Anticommuting sets for the Ising model in a tilted field on a tetrahedron

Each site has a spin ½ with Pauli matrices X, Y, Z, and a string is a product of these. Enclose the lowest eigenvalue E₀ of
  (a) H = −Z₁Z₂ + 3Z₁Z₃ − Z₁Z₄ + 3Z₂Z₃ − Z₂Z₄ + 3Z₃Z₄ − 4X₁ − 4X₂ − X₃ − 4X₄ − 2Z₁ − 2Z₂ − Z₃ − 2Z₄
  (b) H = −Z₁Z₂ − Z₁Z₃ − Z₁Z₄ − Z₂Z₃ − Z₂Z₄ − Z₃Z₄ − 2X₁ − 2X₂ − 2X₃ − 2X₄ − Z₁ − Z₂ − Z₃ − Z₄

Bounds are rounded outwards (lower ones down, upper ones up). Percentages come from the rounded numbers as printed.

(a) Giving each term its own lowest eigenvalue, E₀ ≥ −32. These terms anticommute:
  Z₁Z₂ with X₁, X₂
  Z₁Z₃ with X₁, X₃
  Z₁Z₄ with X₁, X₄
  Z₂Z₃ with X₂, X₃
  Z₂Z₄ with X₂, X₄
  Z₃Z₄ with X₃, X₄
  X₁ with Z₁
  X₂ with Z₂
  X₃ with Z₃
  X₄ with Z₄
A sum Σ aP of mutually anticommuting strings squares to Σ a², so it is at least −√(Σ a²). Splitting the terms into such groups,
  −4X₁ + 3Z₁Z₃ ≥ −√(16 + 9) = −5
  −4X₂ + 3Z₂Z₃ ≥ −√(16 + 9) = −5
  −X₃ − Z₃ ≥ −√(1 + 1) = −√2
  −4X₄ + 3Z₃Z₄ ≥ −√(16 + 9) = −5
  −2Z₁ − 2Z₂ − Z₁Z₂ − 2Z₄ − Z₁Z₄ − Z₂Z₄ ≥ −9 (term by term)
and E₀ ≥ −24 − √2 ≥ −25.4143.

Putting a = ⟨P⟩ gives Σ⟨P⟩² ≤ 1 on any such set. These inequalities can be added with weights, even where the sets overlap. The weighted sets
  2 × {X₁, Z₁}
  2 × {X₂, Z₂}
  1 × {Z₁Z₂, X₁}
  1 × {X₃, Z₃}
  3 × {Z₁Z₃, X₁}
  3 × {Z₂Z₃, X₂}
  2 × {X₄, Z₄}
  1 × {Z₁Z₄, X₄}
  1 × {Z₂Z₄, X₂}
  3 × {Z₃Z₄, X₄}
add up to ⟨Z₁Z₂⟩² + 3⟨Z₁Z₃⟩² + ⟨Z₁Z₄⟩² + 3⟨Z₂Z₃⟩² + ⟨Z₂Z₄⟩² + 3⟨Z₃Z₄⟩² + 6⟨X₁⟩² + 6⟨X₂⟩² + ⟨X₃⟩² + 6⟨X₄⟩² + 2⟨Z₁⟩² + 2⟨Z₂⟩² + ⟨Z₃⟩² + 2⟨Z₄⟩² ≤ 19. By Cauchy–Schwarz, with each squared coupling divided by its coefficient in that sum,
  ⟨H⟩² ≤ 19·(1 + 9/3 + 1 + 9/3 + 1 + 9/3 + 16/6 + 16/6 + 1 + 16/6 + 4/2 + 4/2 + 1 + 4/2) = 532,
so E₀ ≥ −2√133 ≥ −23.0652.

For an upper bound, take these blocks side by side (unnormalized, with Z = 1 on ↑):
  4|↑⟩ + |↓⟩ on site 1, with ⟨X₁⟩ = 8/17, ⟨Z₁⟩ = 15/17
  4|↑⟩ + |↓⟩ on site 2, with ⟨X₂⟩ = 8/17, ⟨Z₂⟩ = 15/17
  |↓⟩ on site 3, with ⟨X₃⟩ = 0, ⟨Z₃⟩ = −1
  4|↑⟩ + |↓⟩ on site 4, with ⟨X₄⟩ = 8/17, ⟨Z₄⟩ = 15/17
A term's mean is the product of its parts' means in the blocks. This gives ⟨H⟩ = −(15/17)·(15/17) + 3·(15/17)·(−1) − (15/17)·(15/17) + 3·(15/17)·(−1) − (15/17)·(15/17) + 3·(−1)·(15/17) − 4·(8/17) − 4·(8/17) − 4·(8/17) − 2·(15/17) − 2·(15/17) + 1 − 2·(15/17) = −5843/289 ≤ −20.2179.

Hence −23.0652 ≤ E₀ ≤ −20.2179, a gap of 14% of the trial energy's depth below the spectrum's mean (at 0). Numerically (uncertified) E₀ ≈ −20.3380, so the lower bound has 96% of the slack. In the numerical ground state the sets have Σ⟨P⟩² ≈ 1.00, 1.00, 0.81, 0.99, 0.98, 0.98, 1.00, 0.81, 0.81, 0.98. Equality in the bound would need, among other things, ⟨Z₃⟩ ≈ 0.82, ⟨X₃⟩ ≈ 0.82 and ⟨X₁⟩ ≈ 0.55, where that state has −0.98, 0.17 and 0.52.

(b) Term by term, E₀ ≥ −18. Grouping the terms,
  −2X₁ − Z₁ ≥ −√(4 + 1) = −√5
  −2X₂ − Z₂ ≥ −√(4 + 1) = −√5
  −2X₃ − Z₃ ≥ −√(4 + 1) = −√5
  −2X₄ − Z₄ ≥ −√(4 + 1) = −√5
  −Z₁Z₂ − Z₁Z₃ − Z₂Z₃ − Z₁Z₄ − Z₂Z₄ − Z₃Z₄ ≥ −6 (term by term)
and E₀ ≥ −6 − 4√5 ≥ −14.9443.

The weighted sets
  2 × {X₁, Z₁}
  2 × {X₂, Z₂}
  2 × {Z₁Z₂, X₁}
  2 × {X₃, Z₃}
  1 × {Z₁Z₃, X₁}
  1 × {Z₁Z₃, X₃}
  2 × {Z₂Z₃, X₂}
  2 × {X₄, Z₄}
  2 × {Z₁Z₄, X₄}
  1 × {Z₂Z₄, X₂}
  1 × {Z₂Z₄, X₄}
  2 × {Z₃Z₄, X₃}
add up to 2⟨Z₁Z₂⟩² + 2⟨Z₁Z₃⟩² + 2⟨Z₁Z₄⟩² + 2⟨Z₂Z₃⟩² + 2⟨Z₂Z₄⟩² + 2⟨Z₃Z₄⟩² + 5⟨X₁⟩² + 5⟨X₂⟩² + 5⟨X₃⟩² + 5⟨X₄⟩² + 2⟨Z₁⟩² + 2⟨Z₂⟩² + 2⟨Z₃⟩² + 2⟨Z₄⟩² ≤ 20. By Cauchy–Schwarz,
  ⟨H⟩² ≤ 20·(1/2 + 1/2 + 1/2 + 1/2 + 1/2 + 1/2 + 4/5 + 4/5 + 4/5 + 4/5 + 1/2 + 1/2 + 1/2 + 1/2) = 164,
so E₀ ≥ −2√41 ≥ −12.8063.

For an upper bound, take these blocks side by side:
  4|↑⟩ + |↓⟩ on site 1, with ⟨X₁⟩ = 8/17, ⟨Z₁⟩ = 15/17
  4|↑⟩ + |↓⟩ on site 2, with ⟨X₂⟩ = 8/17, ⟨Z₂⟩ = 15/17
  4|↑⟩ + |↓⟩ on site 3, with ⟨X₃⟩ = 8/17, ⟨Z₃⟩ = 15/17
  4|↑⟩ + |↓⟩ on site 4, with ⟨X₄⟩ = 8/17, ⟨Z₄⟩ = 15/17
This gives ⟨H⟩ = −(15/17)·(15/17) − (15/17)·(15/17) − (15/17)·(15/17) − (15/17)·(15/17) − (15/17)·(15/17) − (15/17)·(15/17) − 2·(8/17) − 2·(8/17) − 2·(8/17) − 2·(8/17) − 15/17 − 15/17 − 15/17 − 15/17 = −3458/289 ≤ −11.9653.

Hence −12.8063 ≤ E₀ ≤ −11.9653, a gap of 7.0% of the trial energy's depth below the spectrum's mean (at 0). Numerically E₀ ≈ −11.9979, so the lower bound has 96% of the slack. In the ground state the sets have Σ⟨P⟩² ≈ 0.99, 0.99, 0.83, 0.99, 0.83, 0.83, 0.83, 0.99, 0.83, 0.83, 0.83, 0.83. Equality in the bound would need, among other things, ⟨X₁⟩ ≈ 0.62, ⟨X₂⟩ ≈ 0.62 and ⟨X₃⟩ ≈ 0.62, where that state has 0.50, 0.50 and 0.50.